A two-dimensional exciton moving across a magnetic field

An electron and a hole with mass ratio m_h/m_e = 4 have pseudomomentum K = 10 across a field B = 10, which puts their guiding centres K/B = 1 apart. In units with reduced mass and Coulomb coupling 1, their relative motion has H = ½(p + A)² + 8(x − 1)² + 8y² − 1/r, with A = (−3y, 3x). Enclose E, the lowest level, in the 2D continuum.

Bounds, including intermediate ones, are rounded outwards (lower ones down, upper ones up). Gaps and percentages come from the printed numbers.

Expanded, H = H₀ − 1/r with H₀ = ½p² + 12.5r² − 16x + 3L_z + 8. Its normal modes have Ω⁴ − 68Ω² + 256 = 0, or Ω = 2 and 8. So its spectrum starts at E₀ = 5.

By the diamagnetic inequality, 0.335(p + A)² − 1/r ≥ −2/0.67. The rest of H is at least 2.502, so E ≥ −0.484. Giving 0.155p² to the attraction puts its level n = 1/2 at −2/0.31. Then H₀ − 0.155p² has Ω⁴ − 52.5Ω² + 68.0625 = 0, or Ω = 1.153 and 7.153; and a classical minimum of −744/275, so it's at least 1.447. Together, E ≥ −5.005. From above, the trial function e^(−λr) with n, m = 1/2, 0 has ⟨H⟩ = 0.5λ² − 2λ + 8 + 18.75/λ², and λ = 3.2 gives E ≤ 8.552.

To prove E ≥ ε, show that H − ε has no negative eigenvalue. For a share t of the kinetic energy, write H − ε = [t(p² + λ²)/2 − 1/r] + W. The bracket is diagonal in the Sturmians, which are Coulomb functions with the common exponent λ and ⟨1/r⟩ = 1. Its entries are tλn − 1, with n = radial nodes + |m| + ½, so only the first few are negative. If W ≥ 0, then W ≥ WP(PWP)⁻¹PW for any projector P (Aronszajn), and with P on a few Sturmians that leaves a finite matrix. For one function φ, with w = ⟨s, Wφ⟩ on each Sturmian s, the determinant changes sign, so that one negative eigenvalue is lifted, if ⟨φ, Wφ⟩ + Σw²/(tλn − 1) < 0. Sturmians left out of a table have w = 0.

Take t = 0.16, λ = 5 and ε = 1.6. Then H₀ − 0.08p² has Ω⁴ − 60Ω² + 144 = 0, or Ω = 1.58258 and 7.58258; and a classical minimum of −0.96, so it's at least 3.6225. That is at least ε + tλ²/2 = 3.6, so W ≥ 0. For the single Sturmian φ with n, m = 1/2, 0, which L_z annihilates,
  Wφ = [2.1/r − 6.1 + 12.5r² − 16x]φ.
The table has each operator's element between s and φ at λ = 1. By scaling, w is their sum with the weights −6.1/5 = −1.22, 12.5/5³ = 0.1 and −16/5² = −0.64, plus 2.1 for s = φ.
s (n, m) | overlap | r² | x | w | tλn − 1 | w²/(tλn − 1)
1/2, 0 | 1/2 | 3/4 | 0 | 1.565 | −0.6 | −4.082
3/2, 0 | −1/2 | −9/4 | 0 | 0.3850 | 0.2 | 0.7411
3/2, 1 | 0 | 0 | 3√2/8 | −0.3394 | 0.2 | 0.5760
3/2, −1 | 0 | 0 | 3√2/8 | −0.3394 | 0.2 | 0.5760
5/2, 0 | 0 | 9/4 | 0 | 0.2250 | 1 | 0.05063
5/2, 1 | 0 | 0 | −√6/8 | 0.1960 | 1 | 0.03842
5/2, −1 | 0 | 0 | −√6/8 | 0.1960 | 1 | 0.03842
7/2, 0 | 0 | −3/4 | 0 | −0.07500 | 1.8 | 0.0031
The last column and ⟨φ, Wφ⟩ = 1.565 add up to −0.49 < 0. That lifts the bracket's only negative entry, so E ≥ 1.6.

Now P takes all Sturmians with n ≤ N. The upper bound is Rayleigh–Ritz's in the same shells, with its own λ, and both are checked in interval arithmetic.
N | functions | λ | t | lower | upper | gap/binding | seconds, given λ
1/2 | 1 | 4.5 | 0.18 | 1.5 | 8.6 | 6.0 | 0.01
3/2 | 4 | 4.5 | 0.12 | 2.8 | 6.2 | 2.9 | 0.01
5/2 | 9 | 5 | 0.08 | 3.32 | 5.3 | 1.7 | 0.01
9/2 | 25 | 6 | 0.053 | 3.65 | 4.41 | 0.64 | 0.02
13/2 | 49 | 8 | 0.0313 | 3.765 | 4.00 | 0.20 | 0.03
19/2 | 100 | 8 | 0.03036 | 3.8084 | 3.834 | 0.022 | 0.07
27/2 | 196 | 8 | 0.03023 | 3.81370 | 3.81425 | 4.6e-4 | 0.3
39/2 | 400 | 12 | 0.01499 | 3.8139374 | 3.81394690 | 8.0e-6 | 1
51/2 | 676 | 12 | 0.014 | 3.8139466773 | 3.8139466836 | 5.3e-9 | 1
λ and t are only roughly tuned in each row, so a row can do worse than an earlier bound. The binding energy obeys 1.1860533164 ≤ E₀ − E ≤ 1.1860533227, and relative gaps use its lower end. The earlier lower bounds fall short of the best upper one by 362% (diamagnetic inequality), 744% (shared kinetic energy) and 187% (one-function projection).

Keeping only the lowest angular momenta, at N = 27/2 and the same λ, with t searched afresh:
max abs(m) | its weight in ψ at N = 51/2 (uncertified) | lower | upper
0 | 0.1437 | 1.5 | 8.2
1 | 0.2234 | 2.93 | 5.9
2 | 0.2224 | 3.46 | 5.1
3 | 0.1804 | 3.67 | 4.54
4 | 0.1178 | 3.759 | 4.23

The best Ritz function's moments (uncertified), with the first trial's in brackets, are ⟨1/r⟩ ≈ 1.42 (6.40), ⟨x²⟩ ≈ 0.875 (0.0732), ⟨y²⟩ ≈ 0.0908 (0.0732), ⟨x⟩ ≈ 0.866 (0) and ⟨L_z⟩ ≈ −2.28 (0).

Varying K/B, which leaves E₀ the same:
K/B | binding at least | at most
0.1 | 4.7589 | 4.7590
0.6 | 2.9510 | 2.9511
1 | 1.1860 | 1.1861
1.3 | 0.8141 | 0.8143

The lowest level of H + gx is concave in g, and its slope is the mean ⟨x⟩. So the chords between lower bounds at ±g and E ≤ 3.8139466836 enclose that mean.
g | lower at g | lower at −g | mean ≥ | ≤
5 | 6.7551575081 | −1.5863060000 | 0.58 | 1.09
0.5 | 4.2341096504 | 3.3682292102 | 0.840 | 0.892
0.05 | 3.8571410675 | 3.7704967850 | 0.8638 | 0.8690
The exciton's velocity is dE/dK = 1.6·(1 − ⟨x⟩), so 0.2096 ≤ dE/dK ≤ 0.2180, against 1.6 without the field.